Is there a gap in a dipole-conserving chain of thin-torus type?

Each site of an infinite chain has the states |0⟩, |1⟩, and H = Σhᵢ, where hᵢ acts on 5 consecutive sites as P₁ + P₂, with orthogonal projectors on
P₁: 3|01010⟩ − 2|10001⟩
P₂: the span of |00011⟩, |00110⟩, |00111⟩, |01001⟩, |01011⟩, |01100⟩, |01101⟩, |01110⟩, |01111⟩, |10010⟩, |10011⟩, |10110⟩, |10111⟩, |11000⟩, |11001⟩, |11010⟩, |11011⟩, |11100⟩, |11101⟩, |11110⟩, |11111⟩
Bound Δ, the infimum of the positive spectrum over all finite defects and domain walls between zero-energy states.

All bounds are rounded outwards (lower ones down, upper ones up). The percentage width comes from the printed bounds, as does the percentage after “at least”, which is rounded down.

The moves conserve the count N(1). Up to period 3, the repeating pattern on which no term acts is 0.

Upper bounds. H maps a finite defect in such patterns only to other shapes and positions of it, and any positive level among these is at least Δ. A search of thousands of defects for low levels gave these examples:
- …000 10000101 000…, …000 100010001 000… and …000 10100001 000… form a closed class, which stays in place. On it 13H = [[9,−6,0], [−6,8,−6], [0,−6,9]]. Here there is 1 zero mode, and the next level is 9/13.
- …000 10100000101 000…, …000 100010000101 000…, …000 101000010001 000…, …000 1000100010001 000… and …000 1000010100001 000… form a closed class, which stays in place. On it 13H = [[18,−6,−6,0,0], [−6,13,0,−6,0], [−6,0,13,−6,0], [0,−6,−6,12,−6], [0,0,0,−6,9]]. Here there is 1 zero mode, and the next level is at most 0.6163, a root of 2197x³ − 8788x² + 10569x − 3690.
- …000 1010000101 000…, …000 10001000101 000…, …000 10100010001 000…, …000 10000101001 000…, …000 10010100001 000… and …000 100010010001 000… form a closed class, which stays in place. On it 13H = [[18,−6,−6,0,0,0], [−6,17,0,−6,0,−6], [−6,0,17,0,−6,−6], [0,−6,0,35,0,0], [0,0,−6,0,35,0], [0,−6,−6,0,0,34]]. Here the lowest level is at most 0.5163, a root of 2197x⁴ − 17576x³ + 48503x² − 52108x + 16236.

On 6 sites, h₁+h₂ splits the strings on which it acts into connected classes:
000011 (and 9 more with this spectrum): 1
000110 (and 35 more with this spectrum): 2
001010 010001 (and 1 more with this spectrum): [[9,−6], [−6,4]]/13, eigenvalues 0, 1
010101 100011 (and 1 more with this spectrum): [[9,−6], [−6,17]]/13, characteristic polynomial 13x² − 26x + 9, eigenvalues (13 − 2√13)/13, (13 + 2√13)/13

On 9 sites, h₁+h₂+h₃+h₄+h₅ has these lowest classes:
000000011 (and 17 more with this spectrum): 1
000001010 000010001 (and 4 more with this spectrum): [[9,−6], [−6,4]]/13, eigenvalues 0, 1
000010101 000100011 (and 1 more with this spectrum): [[9,−6], [−6,17]]/13, characteristic polynomial 13x² − 26x + 9, eigenvalues (13 − 2√13)/13, (13 + 2√13)/13
000101001 001000101 (and 1 more with this spectrum): [[22,−6], [−6,4]]/13, characteristic polynomial 13x² − 26x + 4, eigenvalues (13 − 3√13)/13, (13 + 3√13)/13
001001010 001010001 010001001 (and 1 more with this spectrum): [[35,−6,0], [−6,13,−6], [0,−6,17]]/13, characteristic polynomial 169x³ − 845x² + 1199x − 451, eigenvalues 0.598, 1.58, 2.82
001010010 010001010 010010001 (and 3 more with this spectrum): [[35,−6,0], [−6,13,−6], [0,−6,30]]/13, characteristic polynomial 169x³ − 1014x² + 1823x − 870, eigenvalues 0.753, 2.41, 2.84
010100001 100001010 100010001: [[9,0,−6], [0,9,−6], [−6,−6,8]]/13, eigenvalues 0, 9/13, 17/13
100101001 101000101: [[35,−6], [−6,4]]/13, characteristic polynomial 13x² − 39x + 8, eigenvalues (39 − √1105)/26, (39 + √1105)/26

A short certificate, checked exactly, is M = 0.13{h₁,h₂} + 0.15{h₂,h₃} + 0.2{h₃,h₄} + 0.2{h₄,h₅} + 0.15{h₅,h₆} + 0.17{h₆,h₇} + 0.1{h₁,h₃} + 0.31{h₂,h₄} + 0.15{h₃,h₅} + 0.31{h₄,h₆} + 0.13{h₅,h₇} + 0.3{h₁,h₄} + 0.19{h₂,h₅} + 0.19{h₃,h₆} + 0.32{h₄,h₇} + 0.35{h₁,h₅} + 0.3{h₂,h₆} + 0.35{h₃,h₇} + 0.5{h₁,h₆} + 0.5{h₂,h₇} + {h₁,h₇} + ΣᵢΣ_P aᵢ(P) Pᵢ ≥ 0, where h = ΣP:
projector | a₁, a₂, a₃, a₄, a₅, a₆, a₇ | 1 − Σa
P₁ | 0.18, 0.1, 0.15, 0.01, 0.14, 0.1, 0.16 | 0.16
P₂ | 0.15, 0.09, 0.02, 0.3, 0.02, 0.1, 0.16 | 0.16
The anticommutators have total weight 1 at each distance up to 6, as in H², and farther terms commute and have products ≥ 0. So the translates of M add up to at most H² − 0.16H, and Δ ≥ 0.16.

Lower bounds. Let εₘ be the least nonzero level of m consecutive terms with open ends. Terms more than 4 apart commute, so their products are ≥ 0, and ‖h‖ ≤ 1. Squaring the block and adding its translates, as Knabe did, then gives Δ ≥ (mεₘ − 4²)/(m − 4), which no length below makes positive. More flexibly, a semidefinite program makes Σᵢⱼhᵢhⱼ/(m − |i − j|) − γΣhᵢ/m + Y⊗1 − 1⊗Y ≥ 0 on the block, where Y acts on the excited states of m − 1 terms, within each class of strings that they connect. Over all translates Y cancels and only distant products are missing, so H² ≥ γH and Δ ≥ γ.
m | largest matrix | εₘ ≥ | in the class of | unknowns in Y | γ | seconds
5 | 4 | 0.1679 | 000101001 | 267 | 0.108 | 2
6 | 6 | 0.1679 | 0000101001 | 575 | 0.217 | 4
7 | 6 | 0.1128 | 01010000101 | 1230 | 0.341 | 9

What mattered at m = 7. Each version of that inequality is limited by a worst block state (uncertified), whose products at distance 0, 1, … add up to about the best γ, in units of its energy. With Y = 0 it has 25, ≈0, 25, ≈0, 25, ≈0, 25% of its energy on successive terms (averaged over degenerate states), whereas Y forces equal shares.
version | % of its energy in the leading parts of h | products by distance | γ
Y = 0 | P₁: 64, P₂: 36 | 1.000, ≈0, −0.992, ≈0, −0.377, ≈0, ≈0 | none
no products beyond distance 4 | P₁: 57, P₂: 43 | 1.000, 0.432, −0.286, −0.426, −0.542 | 0.178
full | P₁: 68, P₂: 32 | 1.000, 0.318, −0.173, −0.242, −0.561, ≈0, ≈0 | 0.341

So 0.341 ≤ Δ ≤ 0.5163, a width of 34% of the upper bound. The level ε₇ ≤ 0.1129, with 25, ≈0, 25, ≈0, 25, ≈0, 25% of its energy on successive terms (averaged over its degenerate states), lies at least 66% below Δ: the ends put it inside the bulk gap.